Sums of squares for the Kitaev–Heisenberg chain

Each cell n ∈ ℤ has two spins ½, with Pauli matrices (Xₙ, Yₙ, Zₙ) and (X′ₙ, Y′ₙ, Z′ₙ), and

H = Σₙ [1.75 (XₙX′ₙ + Y′ₙYₙ₊₁) + 0.75 (YₙY′ₙ + ZₙZ′ₙ + X′ₙXₙ₊₁ + Z′ₙZₙ₊₁)].

Bound the ground-state energy per cell, e, by writing H as a constant plus squares.

Bounds are rounded outwards (lower ones down, upper ones up). Gaps come from the printed numbers.

Term by term, e ≥ −6.5. Anticommuting terms do better: (0.75Z₁Z′₁ + 0.75X′₁X₂)² = 1.125, (0.75Y₁Y′₁ + 0.75Z′₁Z₂)² = 1.125 and (1.75X₁X′₁ + 1.75Y′₁Y₂)² = 6.125, so e ≥ −√1.125 − √1.125 − √6.125 ≥ −4.597.

A square A†A has a nonnegative mean, and a Pauli string's lies in [−1, 1]. Write ≃ for equality once summed over translates.
A = 9 + 5X₁X′₁ + 2Z₁Z′₁ + 5Y′₁Y₂ + Z′₁Z₂ has A†A = 136 + 90X₁X′₁ − 20Y₁Y′₁ + 36Z₁Z′₁ − 10X′₁X₂ + 90Y′₁Y₂ + 18Z′₁Z₂ + 4Z₁Z₂.
B = 8 + X₁X′₁ + 5Y₁Y′₁ + Z₁Z′₁ + 4X′₁X₂ + 2Z′₁Z₂ has B†B = 111 + 6X₁X′₁ + 78Y₁Y′₁ + 6Z₁Z′₁ + 64X′₁X₂ − 16Y′₁Y₂ + 32Z′₁Z₂ + 8X₁X₂ + 4Z₁Z₂.
C = X₁X′₁ − Z₁Z′₁ − X′₁X₂ + Z′₁Z₂ has C†C = 4 + 2Y₁Y′₁ + 2Y′₁Y₂ − 2X₁X₂ − 2Z₁Z₂.
The summand of H is then ≃ 0.0186 A†A + 0.013 B†B + 0.052 C†C − 4.1806 − 0.002 X₁X′₁ + 0.004 Y₁Y′₁ + 0.0024 Z₁Z′₁ + 0.104 X′₁X₂ + 0.18 Y′₁Y₂ − 0.0008 Z′₁Z₂ − 0.0224 Z₁Z₂, so e ≥ −4.4962, after subtracting the sizes of the leftover strings.

Matrix-product states of bond dimension χ give e ≤ −3.769 (χ = 2), −3.86299 (χ = 4), −3.875 (χ = 8), −3.877 (χ = 16) and −3.878 (χ = 32). From its unrounded means, the best has ⟨A†A⟩ = 15.4, ⟨B†B⟩ = 12.6 and ⟨C†C⟩ = 0.65. With their weights these contribute 0.286 + 0.164 + 0.034 = 0.484 to its excess of about 0.618 over −4.4962, and the leftover strings the rest. The best product state found has −2.500, which puts the correlation energy at about 1.378. Gaps to −3.878 below are fractions of that.

A semidefinite program finds the best squares built from all strings, of limited length, in a window of sites (ordered 1, 1′, 2, …), with leftover terms of H bounded by their size:

most factors | most sites spanned | window | strings | e ≥ | gap | time
1 | 1 | 4 | 13 | −6.5 | 190% | 0.01 s
1 | 1 | 12 | 37 | −6.5 | 190% | 0.01 s
2 | 2 | 4 | 40 | −4.365 | 35% | 0.01 s
2 | 2 | 10 | 112 | −4.004 | 9.1% | 0.06 s
2 | 3 | 6 | 100 | −4.094 | 16% | 0.05 s
3 | 3 | 4 | 112 | −4.365 | 35% | 0.04 s
3 | 3 | 6 | 208 | −4.083 | 15% | 0.1 s
2 | 3 | 10 | 184 | −3.988 | 8.0% | 0.3 s
3 | 3 | 8 | 304 | −3.992 | 8.3% | 1 s
3 | 4 | 6 | 397 | −4.083 | 15% | 0.5 s
4 | 4 | 6 | 640 | −4.083 | 15% | 2 s

So −3.988 ≤ e ≤ −3.878. The lower bound comes from the row (2, 3, 10), by a separate certificate that is not printed. The row (2, 2, 10) falls from −4.004 to −4.094 when the squares may not use Zₙ anywhere, −4.094 without Z′ₙ, −4.033 without XₙY′ₙ, −4.033 without YₙX′ₙ, −4.025 without Xₙ, −4.025 without X′ₙ, −4.024 without Yₙ and −4.024 without Y′ₙ. Other strings, which it uses no more than these, were not tested.

uncertified mean | best row's optimum | trial state
XₙX′ₙ | −0.645 | −0.622
Y′ₙYₙ₊₁ | −0.645 | −0.619
YₙY′ₙ | −0.627 | −0.620
ZₙZ′ₙ | −0.527 | −0.520
X′ₙXₙ₊₁ | −0.627 | −0.618
Z′ₙZₙ₊₁ | −0.527 | −0.518
XₙXₙ₊₁ | 0.332 | 0.303
ZₙZₙ₊₁ | 0.164 | 0.135